Confining the equilibrium size of ¹Ag in two electrons on four charges 2/3 (trans chain)

Two electrons move in the continuum around fixed point charges: X(1), X(2), X(3) and X(4) form a chain with bonds R, bond angles of 120° and a dihedral angle of 180°. In atomic units Ĥ = h₁ + h₂ + 1/r₁₂ + C/R, with h = −∇²/2 − (2/3)/r_X(1) − (2/3)/r_X(2) − (2/3)/r_X(3) − (2/3)/r_X(4). Here C/R is the centres' exact repulsion, so C is 3·(4/9)/1 + 2·(4/9)/1.732 + (4/9)/2.646 ≈ 2.015. The point group is C2h, with X(1) at (1.00, 0.87, 0)R, X(2) at (0.50, 0, 0)R, X(3) at (−0.50, 0, 0)R and X(4) at (−1.00, −0.87, 0)R. E(R) is the lowest level in ¹Ag (totally symmetric). Where is its minimum, with the shape held fixed?

Bounds are rounded outwards (lower ones down, upper ones up), C is rounded down in the bound for small R, and each chord's constant term comes from its rounded slope. Gaps and percentages come from the printed numbers, and the gaps are rounded up.

At each size, h is replaced by certified lower bounds on its levels, and 1/r₁₂ by the smaller (Q r₁₂ Q)⁻¹ on a set Q of orbital pairs. That is Bazley's lower bound on E, and it also gives a ρ below the next level. A normalized ψ of K correlated Gaussians gives the upper bound λ, with residual r = (Ĥ − λ)ψ. For a shift c that makes Ĥ + c positive, (Ĥ − E)(Ĥ − ρ)/(Ĥ + c) ≥ 0. This weighted form of Temple's inequality puts E within the gap μ(ρ + c)/(ρ − λ) of λ, for a certified μ ≥ ⟨r|(Ĥ + c)⁻¹|r⟩, rounded up far enough to cover the rounding of λ. An uncertified scan with a small basis locates the well and guides the choice of sizes. At R = 1.68, where ρ = −0.306 and c = 2.211:

K | λ | weighted gap
8 | −0.7641 | 0.0113·1.905/0.4581 ≤ 0.0470
16 | −0.7674 | 0.00326·1.905/0.4614 ≤ 0.0135
32 | −0.76850 | 0.000510·1.905/0.46250 ≤ 0.00211
64 | −0.768667 | 9.65×10⁻⁵·1.905/0.462667 ≤ 0.000398
128 | −0.7686998 | 8.29×10⁻⁶·1.905/0.4626998 ≤ 0.0000342
256 | −0.76870234 | 1.01×10⁻⁶·1.905/0.46270234 ≤ 0.00000416

The well's lowest upper bound is U = −0.76870234, at R = 1.68. Other sizes, each with its own c, can do with fewer Gaussians where they lie well above that:

R | Bazley | ρ | K | λ | weighted gap | best lower bound L | seconds
0.7 | −0.3251 | 0.573 | 8 | −0.2914 | 0.0103·3.796/0.8644 ≤ 0.0453 | −0.3251 | 5.8
1.3 | −0.7609 | −0.170 | 32 | −0.74199 | 0.000444·2.541/0.57199 ≤ 0.00198 | −0.74397 | 6.6
1.57 | −0.7814 | −0.275 | 128 | −0.7671210 | 7.98×10⁻⁶·2.012/0.4921210 ≤ 0.0000327 | −0.7671537 | 18
1.65 | −0.7820 | −0.299 | 256 | −0.76860526 | 9.98×10⁻⁷·1.931/0.46960526 ≤ 0.00000411 | −0.76860937 | 56
1.67 | −0.7819 | −0.303 | 256 | −0.76869504 | 9.50×10⁻⁷·1.921/0.46569504 ≤ 0.00000392 | −0.76869896 | 63
1.68 | −0.7818 | −0.306 | 256 | −0.76870234 | 1.01×10⁻⁶·1.905/0.46270234 ≤ 0.00000416 | −0.76870650 | 52
1.686 | −0.7818 | −0.308 | 256 | −0.76869517 | 9.32×10⁻⁷·1.908/0.46069517 ≤ 0.00000386 | −0.76869903 | 56
1.705 | −0.7811 | −0.312 | 256 | −0.76861703 | 1.02×10⁻⁶·1.897/0.45661703 ≤ 0.00000424 | −0.76862127 | 53
1.79 | −0.7791 | −0.339 | 128 | −0.7673423 | 8.48×10⁻⁶·1.826/0.4283423 ≤ 0.0000362 | −0.7673785 | 15
2.15 | −0.7601 | −0.425 | 64 | −0.751149 | 8.27×10⁻⁵·1.589/0.326149 ≤ 0.000403 | −0.751552 | 7.0
3.8 | −0.6452 | −0.510 | 8 | −0.6363 | 0.0125·1.25/0.1263 ≤ 0.1238 | −0.6452 | 4.1
8 | −0.5161 | −0.496 | 8 | −0.5069 | 0.00797·1.343/0.0109 ≤ 0.9820 | −0.5161 | 4.0
17 | −0.4701 | −0.471 | 8 | −0.46926 | no bound | −0.4701 | 12

Scaling lengths by R turns R²Ĥ into a kinetic energy plus R times a fixed potential, so R²E is concave and lies above its chords. Between sizes a and b, R²(E − U) is therefore at least its own chord less |U|(R − a)(b − R). Give each size with L > U the reach w = R√((L − U)/|U|), rounded down. By Cauchy–Schwarz, E stays above U between two sizes whose reaches add up to more than the step between them:

R | L − U | w | w + next w, against the step
0.7 | 0.44360234 | 0.531 | 0.764 > 0.6
1.3 | 0.02473234 | 0.233 | 0.3034 > 0.27
1.57 | 0.00154864 | 0.0704 | 0.0885 > 0.08
1.65 | 0.00009297 | 0.0181 | 0.0216 > 0.02
1.67 | 0.00000338 | 0.0035 | —
1.68 | −0.00000416 | no reach | —
1.686 | 0.00000331 | 0.00349 | 0.02099 > 0.019
1.705 | 0.00008107 | 0.0175 | 0.0917 > 0.085
1.79 | 0.00132384 | 0.0742 | 0.3952 > 0.36
2.15 | 0.01715034 | 0.321 | 1.841 > 1.65
3.8 | 0.12350234 | 1.52 | 6.1 > 4.2
8 | 0.25260234 | 4.58 | 15.08 > 9
17 | 0.29860234 | 10.5 | —

For small R, uniting the centres and dropping the electrons' repulsion (1s², charge 8/3) gives E ≥ −64/9 + 2.0145/R, which is at least −0.40 up to R = 0.3. Its reach there is 0.207, and 0.738 > 0.4 joins it to R = 0.7. For large R, the lowest level of h is above −0.3235 at R = 17 and never falls on stretching (Lieb and Simon), so from there on E ≥ −0.6470 > U. Over all R, then, E is lowest between R = 1.67 and 1.686 (±0.48%). The chords there, rounded down to R²E ≥ 2.16021571 − 2.57726961R and 2.17140021 − 2.58392705R, keep E above −0.7687102 and −0.7687067, so that minimum is in [−0.7687102, −0.76870234]. The minimum is between 0.32425789 and 0.3242658 below separated centres with one 1s electron on a charge 2/3 and one 1s electron on another charge 2/3 (−2/9 − 2/9 = −4/9), a depth known to ±0.0012%. Other ways of breaking up, or of changing shape, may lie lower. Bazley's bounds alone first exceed U at R = 1.3 and 2.15, going outwards.